Moment hierarchy for the spin-1/2 Heisenberg model on the bilayer breathing kagome lattice, J = (1, 0.3, 0.4)

Spins 1/2 sit on the infinite bilayer breathing kagome lattice. Its 2D cell has six sites (A1 to A6), and A2(1,−1) is A2 shifted by (1,−1) cells. Each cell's 15 bonds form three symmetry classes:
class 1, J₁ = 1: A1–A2, A1–A3, A2–A3, A4–A5, A4–A6, A5–A6 (in a layer, making triangles)
class 2, J₂ = 0.3: A1–A2(1,−1), A1–A3(0,−1), A2–A3(−1,0), A4–A5(0,−1), A4–A6(1,−1), A5–A6(1,0) (in a layer, making triangles)
class 3, J₃ = 0.4: A1–A4, A2–A6, A3–A5 (rungs, making dimers)
H = Σ J Sᵢ·Sⱼ counts each bond once, with ħ = 1. Bound the ground-state energy per site, e.

Bounds and proved ranges are rounded outwards (lower ends down, upper ends up), and a tiny safety margin can shift even round values. Gaps and percentages come from the printed numbers.

Let c₁, c₂, c₃ be the means of ⟨S·S⟩ over each class. Then e = c₁ + 0.3 c₂ + 0.2 c₃. Adding angular momenta shows c₂ + c₃ ≥ −1 on a two-arm star (A1, A4, A3(0,−1)), 2c₂ + c₃ ≥ −5/4 on a three-arm star (A1, A4, A3(0,−1), A2(1,−1)) and 3c₁ ≥ −3/4 on a triangle (A1, A2, A3). Multiplying by 0.1, 0.1 and 1/3 and summing gives e ≥ −0.4750.

Any state bounds e from above. These repeat a unit along the given cell vectors, perhaps with commuting or disjoint gates on top, so that interval arithmetic can evaluate them on the infinite lattice.
optimized unit | repeated by | e ≤
six unentangled spins | (1,0) (0,1) | −0.2125 + 10⁻⁶
six spins with 15 commuting gates exp(−iθSᶻSᶻ), one a bond, in local axes | (1,0) (0,1) | −0.3108
one 12-site cluster | (1,0) (1,−2) | −0.3462
one 12-site cluster joined by four 3-site gates | (1,0) (1,−2) | −0.3462

The matrix ⟨P†Q⟩ over any list of operators is positive semidefinite in every state. A ground state averaged over symmetries keeps its energy, so entries can be equated under translations and 12 point operations, and many vanish or coincide by spin symmetries and time reversal. Optimizing over the remaining entries, or moments, is a semidefinite program, whose dual certificate is verified in interval arithmetic. The list is centred on A1, with 1 included, and reach is the sum of an operator's sites' distances from the centre, in bonds. For example, with A1, A2, A3(0,−1) as sites 0 to 2, the matrix's real part, summed over components, includes
P \ Q | S₀ | S₁ | S₂ | iS₀×S₁ | iS₀×S₂
S₀ | 3/4 | c₁ | c₂ | −c₁ | −c₂
S₁ | c₁ | 3/4 | ⟨S₁·S₂⟩ | c₁ | 0
S₂ | c₂ | ⟨S₁·S₂⟩ | 3/4 | 0 | c₂
iS₀×S₁ | −c₁ | c₁ | 0 | 3/8 − (1/2)c₁ | (1/2)⟨S₁·S₂⟩
iS₀×S₂ | −c₂ | 0 | c₂ | (1/2)⟨S₁·S₂⟩ | 3/8 − (1/2)c₂

rung | operators added (how many) | moments | e ≥ | relative gap to −0.3462 | uncertified c₁, c₂, c₃ | seconds
1 | Sᵢ to reach 1 (6) | 7 | −0.6376 | 84% | −0.38, −0.38, −0.75 | <0.1
2 | Sᵢ to reach 3 (40) | 50 | −0.6376 | 84% | −0.38, −0.38, −0.75 | <0.1
3 | Sᵢ·Sⱼ on bonds to reach 4 (29) | 124 | −0.4489 | 30% | −0.25, −0.25, −0.62 | <0.1
4 | Sᵢ×Sⱼ on bonds to reach 5 (61) | 464 | −0.3923 | 13% | −0.25, −0.18, −0.44 | 0.2
5 | rank-2 SᵢSⱼ on bonds to reach 4 (29) | 464 | −0.3923 | 13% | −0.25, −0.18, −0.44 | 0.2
6 | products of spins two steps apart to reach 2 (60) | 1095 | −0.3781 | 9.2% | −0.24, −0.19, −0.41 | 0.8
7 | three-spin products to reach 2 (40) | 1246 | −0.3698 | 6.8% | −0.24, −0.16, −0.42 | 1
8 | Sᵢ·Sⱼ on bonds to reach 8 (147); rank-2 SᵢSⱼ on bonds to reach 5 (61); products of spins two steps apart to reach 3 (96); three-spin products to reach 4 (168) | 4475 | −0.3656 | 5.6% | −0.24, −0.14, −0.43 | 18
Rank 2 is the symmetric traceless part of the tensor product, and pairs two steps apart get all three products. Three-spin products live on connected triples, as Sᵢ(Sⱼ·Sₖ) and Sᵢ·(Sⱼ×Sₖ). The levels of a two-arm star require c₁ + c₃ ≥ −1, but rungs 1 and 2 have −1.13 and −1.13. Rung 3 has −0.87.

Starting from rung 7's −0.3698, each group of operators is either dropped or extended by one shell, and the extensions' gains were used to choose rung 8:
operators | e ≥ if dropped | next reach (how many) | moments | e ≥ if extended
Sᵢ | −0.3741 | 4 (72) | 1703 | −0.3698
Sᵢ·Sⱼ on bonds | −0.3700 | 5 (61) | 1484 | −0.3695
Sᵢ×Sⱼ on bonds | −0.3740 | 6 (75) | 1436 | −0.3698
rank-2 SᵢSⱼ on bonds | −0.3698 | 5 (61) | 1484 | −0.3698
products of spins two steps apart | −0.3709 | 3 (96) | 1630 | −0.3691
three-spin products | −0.3781 | 3 (104) | 1465 | −0.3672
Dropping three-spin products costs most, 0.0083 or 35% of that rung's gap. Of the extensions that were run, that of three-spin products gains most, 0.0026 or 11% of that rung's gap. Adding Sᵢ·Sⱼ on bonds gained 0.1887 at first, but only 0.0002 of that is lost by dropping them now.

Rung 8 raises the −0.4750 worked out above to −0.3656, with a separate certificate that isn't printed. So −0.3656 ≤ e ≤ −0.3462, which is 0.1337 to 0.1531 below the unentangled state's −0.2125. Diagonalizing 18 sites with periods (1,1) (1,−2) gives an uncertified −0.3630. Minimizing and maximizing a mean under rung 7 and e ≤ −0.3462 bounds it too.
symmetry-averaged mean | rung 8, uncertified | best trial state | proved range
c₁ | −0.237 | −0.240 | −0.251 to −0.186
c₂ | −0.143 | −0.031 | −0.236 to −0.014
c₃ | −0.430 | −0.486 | −0.590 to −0.176
S·S on A1–A5 (2 steps) | 0.113 | not run | 0.020 to 0.138
S·S on A1–A5(0,−1) (2 steps) | 0.103 | not run | −0.003 to 0.152
S·S on A1–A1(1,0) (3 steps) | −0.041 | not run | ≥ −0.352
S·S on A1–A5(−1,0) (3 steps) | −0.039 | not run | not run
S·S on A1–A4(1,0) (4 steps) | 0.035 | not run | not run

At other values of J₂, rung 7 and a state with commuting gates, its repeating unit and angles chosen afresh for each row, give these bounds, beside the rung's uncertified means:
J₂ | e ≥ | e ≤ | relative gap | c₁ | c₂ | c₃ | S·S on A1–A5
−0.3 | −0.3714 | −0.3319 | 12% | −0.24 | 0.17 | −0.42 | 0.12
−0.1 | −0.3457 | −0.2983 | 16% | −0.24 | 0.07 | −0.49 | 0.12
0.1 | −0.3456 | −0.2999 | 15% | −0.24 | −0.07 | −0.49 | 0.12
0.5 | −0.4056 | −0.3357 | 21% | −0.23 | −0.19 | −0.37 | 0.11
0.7 | −0.4466 | −0.3654 | 22% | −0.23 | −0.21 | −0.33 | 0.11
1.1 | −0.5355 | −0.4359 | 23% | −0.23 | −0.23 | −0.29 | 0.11